16 particles with the screened vortex repulsion K₀(2r) in a periodic 2D cell

16 identical classical particles lie in a periodic cell of area 16, which is a 1 : 3 rectangle. They and their images interact by v(r) = K₀(2r). Enclose e₀, the least value of the energy per particle e.

Bounds, including those on the frustration, are rounded outwards (lower ones down, upper ones up). Gaps come from the printed bounds.

The edges are 2.309, 6.928, and the wave exp(2πik·x) with indices (n₁ n₂) has k² = q/48, where q = 9n₁² + n₂². Take Ewald's split v = s + w with s = ∫ exp(−τr²) exp(−1/τ) dτ/(2τ) over τ > π, and let a hat denote the Fourier transform. Then e = b + ½ Σ s(r) + ½ Σ m ŵ(k). The first sum is over a particle's partners and images, averaged over particles, and the second over k ≠ 0, with m = |Σ exp(2πik·x)|²/256. The constant is b = [ŵ(0) − w(0)]/2 = 0.3557348741. Both sums are nonnegative, so e₀ ≥ 0.3557.

A Bravais lattice fits if its reciprocal basis has integer indices with determinant ±16. The best found are:
basis | q | first three r (partners) | ½ Σ s | ½ Σ m ŵ | e, at most
(2 4) (2 −4) | 52, 52 | 1.041 (4), 1.155 (2), 1.732 (2) | 0.007191601 | 0.007727662 | 0.370654138
(2 3) (2 −5) | 45, 61 | 0.968 (2), 1.127 (2), 1.155 (2) | 0.008015 | 0.008645 | 0.37240
(1 6) (2 −4) | 45, 52 | 0.968 (2), 1.041 (2), 1.331 (2) | 0.00869 | 0.00939 | 0.37382
(2 2) (0 8) | 40, 64 | 0.913 (2), 1.155 (2), 1.225 (2) | 0.01005 | 0.01092 | 0.37671
None of 304 numerical descents beats the first.

Following Delsarte and Yudin, move a function g(x) = Σ g_k cos(2πk·x)/16 from the first sum to the second. Both stay nonnegative if g lies below s summed over images and g_k ≥ −ŵ(k), and the bound rises by [g₀ − g(0)]/2. Linear programs find g, and Taylor bounds on boxes prove the inequality. Gaps are relative to the 0.0149 between b and the upper bound. Unused waves have g_k = 0, so their ½ Σ m ŵ is dropped, which is listed for the best trial on the same scale. The relaxed (dual) optimum can give an unused wave an impossible m ≤ −0.002, and the first with k² < 5.5 is named.
q up to | waves | lower bound | gap | dropped | violated | seconds
16 | 18 | 0.3574 | 89% | 52% | m(1 3) = −0.67 | 0.2
25 | 28 | 0.36157 | 61% | 52% | m(1 5) = −0.50 | 0.3
52 | 58 | 0.36729 | 23% | 8.2% | m(1 8) = −0.10 | 0.3
106 | 114 | 0.37065054 | 0.024% | under 0.1% | – | 0.7 (second of two passes)
160 | 172 | 0.370653595 | 0.0036% | under 0.1% | – | 0.3
241 | 256 | 0.370654114 | 0.00016% | under 0.1% | – | 0.3 (second of two passes)
So 0.370654114 ≤ e₀ ≤ 0.370654138. The smallest gaps also reflect the solver's tolerance, which tightens from row to row.

Some waves of the best certificate, with m averaged over those related by symmetry (uncertified; 0 means zero within the solvers' tolerance):
indices | number | q | k | ŵ | ŵ + g_k | m, relaxed | m, trial
(0 1) | 2 | 1 | 0.144 | 0.888 | 0.906 | 0 | 0
(0 2) | 2 | 4 | 0.289 | 0.483 | 0.495 | 0 | 0
(0 3) | 2 | 9 | 0.433 | 0.222 | 0.226 | 0 | 0
(0 5) | 2 | 25 | 0.722 | 0.0362 | 0.0290 | 0 | 0
(1 4) | 4 | 25 | 0.722 | 0.0362 | 0.0271 | 0 | 0
(1 5) | 4 | 34 | 0.842 | 0.0154 | 0.00683 | 0 | 0
(0 6) | 2 | 36 | 0.866 | 0.0129 | 0.00603 | 0 | 0
(2 0) | 2 | 36 | 0.866 | 0.0129 | 0.00175 | 0 | 0
(2 1) | 4 | 37 | 0.878 | 0.0118 | 0.0013 | 0 | 0
(2 2) | 4 | 40 | 0.913 | 0.00904 | 0.00076 | 0 | 0
(1 6) | 4 | 45 | 0.968 | 0.00586 | 6.8×10⁻⁵ | 0 | 0
(2 3) | 4 | 45 | 0.968 | 0.00586 | 2.1×10⁻⁶ | 0 | 0
(0 7) | 2 | 49 | 1.010 | 0.00418 | 3.2×10⁻⁶ | 0 | 0
(2 4) | 4 | 52 | 1.041 | 0.00325 | 0 | 1 | 1
(1 7) | 4 | 58 | 1.099 | 0.00199 | 4.5×10⁻⁶ | 0 | 0
(2 5) | 4 | 61 | 1.127 | 0.00156 | 2.2×10⁻⁶ | 0 | 0
(0 8) | 2 | 64 | 1.155 | 0.00122 | 0 | 1 | 1
(2 6) | 4 | 72 | 1.225 | 0.000649 | 0.00055 | 0 | 0
(1 8) | 4 | 73 | 1.233 | 0.000600 | 0.0012 | 0 | 0
(0 9) | 2 | 81 | 1.299 | 0.000323 | 3.7×10⁻⁶ | 0 | 0

The infinite triangular crystal has e = 0.369938327. This cell provably frustrates it, by between 0.000715 and 0.000716 per particle.